Cutting planes from counting electrons and coupling spins: 7 electrons in 6 orbitals of TiHCl⁺ with its Ti–Cl bond stretched to 3.40 Å

TiHCl⁺, bent to 120°, with its Ti–Cl bond stretched from 2.18 to 3.40 Å. We keep 7 electrons in 6 atom-centred combinations of ROHF/def2-SVP orbitals of the doublet, and freeze the other 32. They are 1 = s(Cl), 2 = sd(Ti→Cl), 3 = p(Cl→Ti), 4 = pz(Cl), 5 = d(Ti), 6 = d′(Ti).

H = Σ h_pq E_pq + ½ Σ (pq|rs)(E_pq E_rs − δ_qr E_ps), where E_pq = a_p†a_q + b_p†b_q, and a and b annihilate up and down electrons. Our bounds are for this finite model, defined by these rounded integrals, with h_pq = h_qp, (pq|rs) = (qp|rs) = (rs|pq) and all others zero. All energies are in millihartree.
h11 = −3528, h22 = −1773, h33 = −2893, h44 = −2897, h55 = −1929, h66 = −1838, h12 = −45, h13 = −139, h16 = −5, h23 = −58, h26 = 121, h45 = 11
(11|11) = 583, (11|22) = 162, (11|33) = 497, (11|44) = 525, (11|55) = 150, (11|66) = 148, (22|22) = 349, (22|33) = 191, (22|44) = 166, (22|55) = 436, (22|66) = 400, (33|33) = 502, (33|44) = 452, (33|55) = 178, (33|66) = 175, (44|44) = 526, (44|55) = 153, (44|66) = 152, (55|55) = 723, (55|66) = 580, (66|66) = 541
(12|12) = 1, (13|13) = 99, (14|14) = 113, (23|23) = 7, (24|24) = 1, (25|25) = 15, (26|26) = 34, (34|34) = 29, (36|36) = 1, (56|56) = 23
(11|12) = 7, (11|13) = −23, (11|16) = 1, (11|23) = −2, (11|26) = −5, (11|36) = −2, (11|45) = −3, (22|12) = −7, (22|13) = 24, (22|16) = 2, (22|23) = 3, (22|26) = −52, (22|36) = 6, (22|45) = 2, (33|12) = 5, (33|13) = 33, (33|23) = 8, (33|26) = −10, (33|36) = −2, (33|45) = −2, (44|12) = 5, (44|13) = 7, (44|16) = 1, (44|23) = 2, (44|26) = −5, (44|36) = −1, (44|45) = −3, (55|12) = −12, (55|13) = 21, (55|16) = 3, (55|23) = −7, (55|26) = −93, (55|36) = 13, (55|45) = 7, (66|12) = −10, (66|13) = 20, (66|16) = 3, (66|23) = −5, (66|26) = −82, (66|36) = 12, (66|45) = 4
(12|13) = −6, (12|23) = 1, (12|26) = 2, (13|23) = 9, (13|26) = −3, (14|15) = −1, (14|24) = 2, (14|25) = −1, (14|34) = 11, (14|35) = −1, (14|46) = 1, (15|25) = −1, (16|26) = −1, (23|26) = 1, (23|36) = −1, (25|34) = −1, (25|35) = −1, (25|56) = −3, (26|36) = −3, (26|45) = −1, (35|56) = 1

How far can a lower bound on the energy E of the lowest doublet be raised by linear inequalities that can be derived by hand, with no new matrix conditions? The variational 2-RDM (two-electron reduced density matrix) lower bound, or bootstrap, is a semidefinite program. Its unknowns are the one- and two-body moments (expectation values), and it minimizes ⟨H⟩ under conditions that the true state meets. The moments that it finds, the minimizer, need not be those of any state. They can be taken real, and averaged over spin rotations and the changes of orbitals' signs that leave H unchanged. For an open shell, averaging over rotations makes the program smaller but the bound weaker. We start with the sum rules ⟨N⟩ = 7, ⟨E_pq N⟩ = 7⟨E_pq⟩ and ⟨S²⟩ = ¾, and with ⟨O†O⟩ ≥ 0 for every O that removes two electrons (the P condition), adds two (Q) or moves one (G). At each step we try several further conditions, and keep the cheapest that gains at least half as much as the best.

For orbital 1, say, n1 = E11, m1 = 2 − n1, q1 = n1 − 1, S1 is its spin, and z1, s1 and d1 project on zero, single and double occupation. A configuration lists the number of electrons in each orbital. The upper bound comes from a trial state, here the lowest doublet eigenvector, at −12692.996. Its main configurations, with their weights rounded down, are 211210 73.6%, 202210 23.1%, 220210 1.5%, 201211 0.69%, 112210 0.53%, 202120 0.18%. Numbers are computed in floating point unless they are called proved. Proved bounds are rounded outwards. Unproved energies and gains can be off by 1 in their last digit, as we round them so that they add up. Working uses the printed numbers, an expectation value given without working uses the unrounded moments, and a 0 may be a small number rounded.

Step 1. P, Q and G give −12702.028, which leaves a gap of 9.032. We show a few of the moments, rounded, in units of 10⁻⁴. We mostly pick ones that differ a lot from the trial state's, or that a test below depends on.
moment | meaning | trial state | minimizer
d6 | d′(Ti) doubly occupied | 2 | 13
n6 | electrons in d′(Ti) | 77 | 3933
q2n6 | excess electrons in sd(Ti→Cl) times electrons in d′(Ti) | −74 | −2971
q5n6 | excess electrons in d(Ti) times electrons in d′(Ti) | −3 | −1326
S4·S5 | spin correlation of pz(Cl) and d(Ti) | 0 | −1634
E21 | an electron from s(Cl) to sd(Ti→Cl) | −166 | 237
E62 | an electron from sd(Ti→Cl) to d′(Ti) | −737 | −1203
Against the trial state, the minimizer changes the terms of H that move no electrons by −13.11. Among the others, it saves most on moving an electron from sd(Ti→Cl) to d′(Ti) (−9.47), then an electron from s(Cl) to sd(Ti→Cl) (−3.49).

To find the numbered tests, we scan thousands of simple inequalities at the minimizer, and pick a few that it breaks, favouring short ones with a large estimated gain. For contrast, we sometimes add one that it meets.

(1) Let T = S1 + S3, the spin of s(Cl) and p(Cl→Ti), and R = S − T. They must couple to spin ½, so T·S = ½(S² + T² − R²) is 0 if T² = 0, and otherwise has these ranges: T² = ¾, −¼ to ¾; T² = 2, −½ to 1. So T² + 3 T·S ≥ 0.
⟨T²⟩ = ⟨¾ s1 + ¾ s3 + 2 S1·S3⟩ = ¾(72) + ¾(5690) + 2(−4) = 4313.5
⟨T·R⟩ = ⟨S1·S2 + S1·S4 + S1·S5 + S1·S6 + S2·S3 + S3·S4 + S3·S5 + S3·S6⟩ = −24 + 1 + (−11) + (−20) + (−3312) + 8 + (−1313) + (−946) = −5617
With T·S = T² + T·R, ⟨T² + 3 T·S⟩ = ⟨4 T² + 3 T·R⟩ = 4(4313.5) + 3(−5617) = 403, so it holds. The trial state gives 1771.

(2) An odd number of electrons in s(Cl) and sd(Ti→Cl) leaves a net spin. With Y = m1 − q2 − 2 q5 − 2 n6 and T = S1 + S2, Y + 2Tz is odd, so its square is at least 1, and averaging over rotations gives 3Y² + 4T² ≥ 3.
⟨Y²⟩ = ⟨5 + m1 + 4 n6 + 2 z1 − s2 − 4 s5 + 8 d6 − 2 m1q2 − 4 m1q5 − 4 m1n6 + 4 q2q5 + 4 q2n6 + 8 q5n6⟩ = 50000 + 76 + 4(3933) + 2(2) − 5001 − 4(9094) + 8(13) − 2(5) − 4(−33) − 4(52) + 4(348) + 4(−2971) + 8(−1326) = 3353
⟨T²⟩ = ⟨¾ s1 + ¾ s2 + 2 S1·S2⟩ = ¾(72) + ¾(5001) + 2(−24) ≈ 3757
⟨3Y² + 4T² − 3⟩ = 3(3353) + 4(3757) − 30000 = −4913, which is impossible. The trial state gives 151.

(3) Let F be the part of H on sd(Ti→Cl), d(Ti) and d′(Ti), with the mean field of electrons outside (2 in orbital 1, 1 in orbital 3, 2 in orbital 4), which makes h22 = −931.5, h55 = −1145, h66 = −1063.5, h25 = 0, h26 = 91.5 and h56 = 0.
Diagonalizing it for each number of electrons and spin that can occur there, and rounding down to eighths, shows that F is at least: (0, 0) 0, (1, ½) −1145, (2, 0) −1626.5, (2, 1) −1656, (3, ½) −1846.5, (3, 3/2) −1796, (4, 0) −1575.875, (4, 1) −1610.125, (5, ½) −719, (6, 0) 853.
With X = n2 + n5 + n6 − 2 and T = S2 + S5 + S6, it follows that F ≥ L = −1626.75 − 351 X + 142 X² − 15 T². This is a subsystem constraint.
As plain numbers, the minimizer has ⟨F⟩ = −1580.63, ⟨X⟩ = −0.1556, ⟨X²⟩ = 0.1966 and ⟨T²⟩ = 1.7162, so ⟨F − L⟩ = −1580.63 + 1626.75 + 351(−0.1556) − 142(0.1966) + 15(1.7162) ≈ −10.67, which is impossible. The trial state gives 2.02. Mixing in 10.67/12.69 ≈ 84% of the trial state would repair it, so alone it can close at most that much of the gap.

(4) X = q5 + n6, the electrons in d(Ti) and d′(Ti) less 1, takes integer values, so X² ≥ X.
⟨X⟩ = ⟨q5 + n6⟩ = −752 + 3933 = 3181
⟨X²⟩ = ⟨1 + n6 − s5 + 2 d6 + 2 q5n6⟩ = 10000 + 3933 − 9094 + 2(13) + 2(−1326) = 2213
⟨½X(X − 1)⟩ = ½(2213) − ½(3181) = −484, which is impossible. The trial state gives 0.

A condition's cost is its number of Lagrange multipliers: one for an equation or inequality, and r(r + 1)/2 for each spin block with r rows, which makes 2034 for P, Q and G. Its gain is the rise in the bound when we add it and solve again.
condition | cost | gain
(2) alone | 1 | 2.128
(3) alone | 1 | 4.402
(4) alone | 1 | 2.047
(1) for every choice of orbitals | 15 | 0.000
(4) for every choice of orbitals | 15 | 2.047
We keep (3) alone, and the gap falls to 4.630.

Step 2.
moment | meaning | trial state | minimizer
m4 | holes in pz(Cl) | 25 | 1184
n6 | electrons in d′(Ti) | 77 | 1804
m1q5 | holes in s(Cl) times excess electrons in d(Ti) | 0 | −26
q5n6 | excess electrons in d(Ti) times electrons in d′(Ti) | −3 | −677
E62 | an electron from sd(Ti→Cl) to d′(Ti) | −737 | −1027

(5) X = 2 m1 + q5 + n6 takes integer values, so X² ≥ X.
⟨X⟩ = ⟨2 m1 + q5 + n6⟩ = 2(72) + (−332) + 1804 = 1616
⟨X²⟩ = ⟨1 + 4 m1 + n6 + 8 z1 − s5 + 2 d6 + 4 m1q5 + 4 m1n6 + 2 q5n6⟩ = 10000 + 4(72) + 1804 + 8(3) − 9380 + 2(14) + 4(−26) + 4(32) + 2(−677) = 1434
⟨½X(X − 1)⟩ = ½(1434) − ½(1616) = −91, which is impossible. The trial state gives 80. So alone it can close at most 91/171 ≈ 53% of the gap.

(6) An odd number of electrons in s(Cl) and sd(Ti→Cl) leaves a net spin. With Y = m1 + q2 + 2 q5 + 2 n6 and T = S1 + S2, Y + 2Tz is odd, so 3Y² + 4T² ≥ 3.
⟨Y²⟩ = ⟨5 + m1 + 4 n6 + 2 z1 − s2 − 4 s5 + 8 d6 + 2 m1q2 + 4 m1q5 + 4 m1n6 + 4 q2q5 + 4 q2n6 + 8 q5n6⟩ = 50000 + 72 + 4(1804) + 2(3) − 6644 − 4(9380) + 8(14) + 2(15) + 4(−26) + 4(32) + 4(−151) + 4(−1025) + 8(−677) = 3176
⟨T²⟩ = ⟨¾ s1 + ¾ s2 + 2 S1·S2⟩ = ¾(67) + ¾(6644) + 2(−29) ≈ 4975
⟨3Y² + 4T² − 3⟩ = 3(3176) + 4(4975) − 30000 = −572, which is impossible. The trial state gives 339. So alone it can close at most 572/911 ≈ 63% of the gap.

A triangle inequality says that the probabilities of an occupation pattern on three spin orbitals and of its opposite have a nonnegative sum.
condition | cost | gain
(5) alone | 1 | 0.147
(6) alone | 1 | 0.094
(2) alone | 1 | 0.233
(4) for every choice of orbitals | 15 | 0.470
(5) for every choice of orbitals | 60 | 0.147
all triangle inequalities | 440 | 0.000
The last addition has cut the gain of (2) from 2.128 to 0.233. We keep (4) for every choice of orbitals, and the gap falls to 4.160.

Step 3.
moment | meaning | trial state | minimizer
n6 | electrons in d′(Ti) | 77 | 1246
s2 | sd(Ti→Cl) singly occupied | 7426 | 6691
q5n6 | excess electrons in d(Ti) times electrons in d′(Ti) | −3 | −364
S4·S5 | spin correlation of pz(Cl) and d(Ti) | 0 | −624
E62 | an electron from sd(Ti→Cl) to d′(Ti) | −737 | −1113

(7) An odd number of electrons in p(Cl→Ti) and d′(Ti) leaves a net spin. With Y = q3 − 2 q5 − n6 and T = S3 + S6, Y + 2Tz is odd, so 3Y² + 4T² ≥ 3.
⟨Y²⟩ = ⟨5 + n6 − s3 − 4 s5 + 2 d6 − 4 q3q5 − 2 q3n6 + 4 q5n6⟩ = 50000 + 1246 − 6824 − 4(9544) + 2(27) − 4(221) − 2(719) + 4(−364) = 2522
⟨T²⟩ = ⟨¾ s3 + ¾ s6 + 2 S3·S6⟩ = ¾(6824) + ¾(1191) + 2(−351) ≈ 5309
⟨3Y² + 4T² − 3⟩ = 3(2522) + 4(5309) − 30000 = −1198, which is impossible. The trial state gives 179.

(8) W = S2·S3 − S2·S5 vanishes unless sd(Ti→Cl) has an unpaired electron. If only orbital 3 has one too, W ≥ −¾, and if only 5 has, W ≥ −¼. If both have, W is 0 in the quartet and ±½√3 in the doublets. So, rounding down, W ≥ −⅞ s2.
⟨⅞ s2 + S2·S3 − S2·S5⟩ = ⅞(6691) + (−4753) − 1312 ≈ −210, which is impossible. The trial state gives 110. So alone it can close at most 210/320 ≈ 66% of the gap.

condition | cost | gain
(7) alone | 1 | 0.026
(8) alone | 1 | 0.123
(2) alone | 1 | 0.088
(5) alone | 1 | 0.000
(7) and (8) | 2 | 0.133
(7) for every choice of orbitals | 120 | 0.026
(8) for every choice of orbitals | 120 | 0.123
all triangle inequalities | 440 | 0.000
We keep (8) alone, and the gap falls to 4.037.

One more scan finds no promising inequality that differs much from the earlier tests, so we stop.

Erdahl's T1 condition is ⟨O†O + OO†⟩ ≥ 0 for any sum O of products of three annihilators. The three-body terms cancel. T2 is like T1, but for products of a creator followed by two annihilators. T2′ extends T2 by letting each of its two squares add its own single annihilators, on any of the same orbitals, to O.
These three additions cost 17, and close 55% of the gap. Leaving out each addition in turn would lose 2.486, 0.593 and 0.123. For comparison, P, Q and G would leave 7.591 with all of T1 at a cost of 2695, or 4.142 with all of T2′ at a cost of 30201. On top of all of T2′, our inequalities would still gain 3.138, so it doesn't imply them all.

For the member of the multiplet with Sz = S, which S₊ annihilates, instead of the average over rotations, P, Q and G alone would cost 5772 and leave an energy gap of 3.775.

For the conditions that we kept, the Lagrange multipliers write H as a constant plus terms with nonnegative expectation values (a sum-of-squares certificate, too long to print). Rounding them and the trial state, checking in exact arithmetic and rounding the result outwards proves −12697.033 ≤ E ≤ −12692.995.
Evaluating the certificate in the trial state shows where the remaining gap is, rounded so as to add up: 0.875 in P, 0.294 in Q, 1.645 in G, 1.103 in (3) and 0.120 in (8). The other condition has under 0.001.